Bound states of a network with six attractive vertices and one lead

The wires are FI, JK of length 1; AI, CD, DI, EH, GJ, JL of length 2; AB, AC, BL, CE, CF, DG, FH of length 3. A half-infinite lead starts at G. A continuous ψ has the energy ∫ψ′² + Σαψ(vertex)², with α = −1 at A, E, F, G, H and L; α = 0 at C, D and K; α = 2 at B, I and J. Count the levels λ = −κ² below the continuum, and bound them.

Bounds on λ and κ are rounded outwards (lower ones down, upper ones up), and for the supersolution κ coth κℓ is rounded down and κ/sinh κℓ up. Percentages and factors come from the printed bounds, and are rounded up.

For given vertex values, named after the vertices, the least energy is approached with ψ linear on the wires and nearly constant on the leads:

A²/6 + 8B²/3 + 3C²/2 + 4D²/3 − E²/6 + 2F²/3 − G²/6 − H²/6 + 4I² + 4J² + K² − L²/6 − 2AB/3 − 2AC/3 − AI − 2BL/3 − CD − 2CE/3 − 2CF/3 − 2DG/3 − DI − EH − 2FH/3 − 2FI − GJ − 2JK − JL
= (K − J)² + (8/3)(B − A/8 − L/8)² − (1/6)(E + 2C + 3H)² − (1/6)(G + 2D + 3J)² + (4/3)(H + 3C/4 − F/4)² + (7/12)(F − C/7 − 12I/7)² + (9/2)(J + 2D/9 − L/9)² − (19/72)(L + 3A/19 − 8D/19)² + (5/38)(A − 38C/15 − 2D/15 − 19I/5)² + (353/630)(C − 343D/353 − 888I/353)² + (913/706)(D − 1367I/913)² − (5532/913)I².

With four negative squares, there are exactly four negative levels.

Cutting every wire at its midpoint lowers all levels, and forcing ψ = 0 at a vertex's neighbours raises the lowest. Either way, each attractive vertex is left at the centre of a star, whose κ solves one equation.

vertex | cut star | pinned star
A | κ[tanh(κ) + 2 tanh(3κ/2)] = 1, κ ≤ 0.544 | unbound: Σ1/ℓ = 7/6 ≥ 1
E, H, L | κ[tanh(κ) + tanh(3κ/2)] = 1, κ ≤ 0.714 | κ[coth(2κ) + coth(3κ)] = 1, κ ≥ 0.323
F | κ[tanh(κ/2) + 2 tanh(3κ/2)] = 1, κ ≤ 0.589 | unbound: Σ1/ℓ = 5/3 ≥ 1
G | κ[1 + tanh(κ) + tanh(3κ/2)] = 1, κ ≤ 0.484 | κ[1 + coth(2κ) + coth(3κ)] = 1, κ ≥ 0.136

So −0.510 ≤ λ₁ ≤ −0.104.

For given vertex values, the least energy plus κ²∫ψ² is a quadratic form. Its matrix Q has the diagonal α + κ×(leads) + Σκ coth κℓ and the off-diagonals −κ/sinh κℓ. At κ = 0.64, (κ coth κℓ, κ/sinh κℓ) is (1.132, 0.935) for ℓ = 1; (0.747, 0.386) for ℓ = 2; (0.668, 0.192) for ℓ = 3. Rounded down and applied to (3, 1, 5, 2, 52, 10, 1, 53, 3, 1, 1, 2), Q gives

A: 1.083×3 − 0.192×(1 + 5) − 0.386×3 = 0.939
B: 3.336×1 − 0.192×(3 + 2) = 2.376
C: 2.751×5 − 0.192×(3 + 52 + 10) − 0.386×2 = 0.503
D: 2.162×2 − 0.386×(5 + 3) − 0.192×1 = 1.044
E: 0.415×52 − 0.192×5 − 0.386×53 = 0.162
F: 1.468×10 − 0.192×(5 + 53) − 0.935×3 = 0.739
G: 1.055×1 − 0.192×2 − 0.386×1 = 0.285
H: 0.415×53 − 0.386×52 − 0.192×10 = 0.003
I: 4.626×3 − 0.386×(3 + 2) − 0.935×10 = 2.598
J: 4.626×1 − 0.386×(1 + 2) − 0.935×1 = 2.533
K: 1.132×1 − 0.935×1 = 0.197
L: 0.415×2 − 0.192×1 − 0.386×1 = 0.252

Such a positive vector with no negative row (a supersolution) makes Q positive semidefinite, so λ₁ ≥ −0.4096. In general Q has one negative pivot for each level below −κ². Take the pivots from A to L.

At κ = 0.638 they are 1.08, 3.30, 2.71, 2.10, 0.398, 1.45, 1.03, 0.0082, 1.25, 4.48, 0.937, 0.361, and at 0.637 the negative one is I's −1.1, so −0.4071 ≤ λ₁ ≤ −0.4057.
At κ = 0.41 they are 0.581, 2.85, 1.94, 1.60, 0.056, 0.966, 0.459, −3.81, 2.79, 3.83, 0.809, 0.00097, and at 0.409 the negative ones are H's −3.9 and L's −0.00047, so −0.16810 ≤ λ₂ ≤ −0.16728.
At κ = 0.225 they are 0.298, 2.44, 1.32, 1.27, −0.167, 0.740, 0.070, 1.22, 0.515, −3.14, 1.33, 0.0064, and at 0.224 the negative ones are E's −0.17, J's −3.8 and L's −0.0056, so −0.05063 ≤ λ₃ ≤ −0.05017.
At κ = 0.155 they are 0.230, 2.26, 1.05, 1.16, −0.245, 0.661, −0.055, 0.969, 0.695, 1.13, 0.131, −0.221, and at 0.154 the negative ones are E's −0.25, G's −0.057, K's −0.20 and L's −0.18, so −0.02403 ≤ λ₄ ≤ −0.02371.

Against those upper bounds, κ² of the deepest cut stars overstates the binding energies by at most 26%, a factor of 3.1, a factor of 11 and a factor of 15, and the supersolution, with κ set just above the numerical ground state's, overstates the first by at most 0.97%.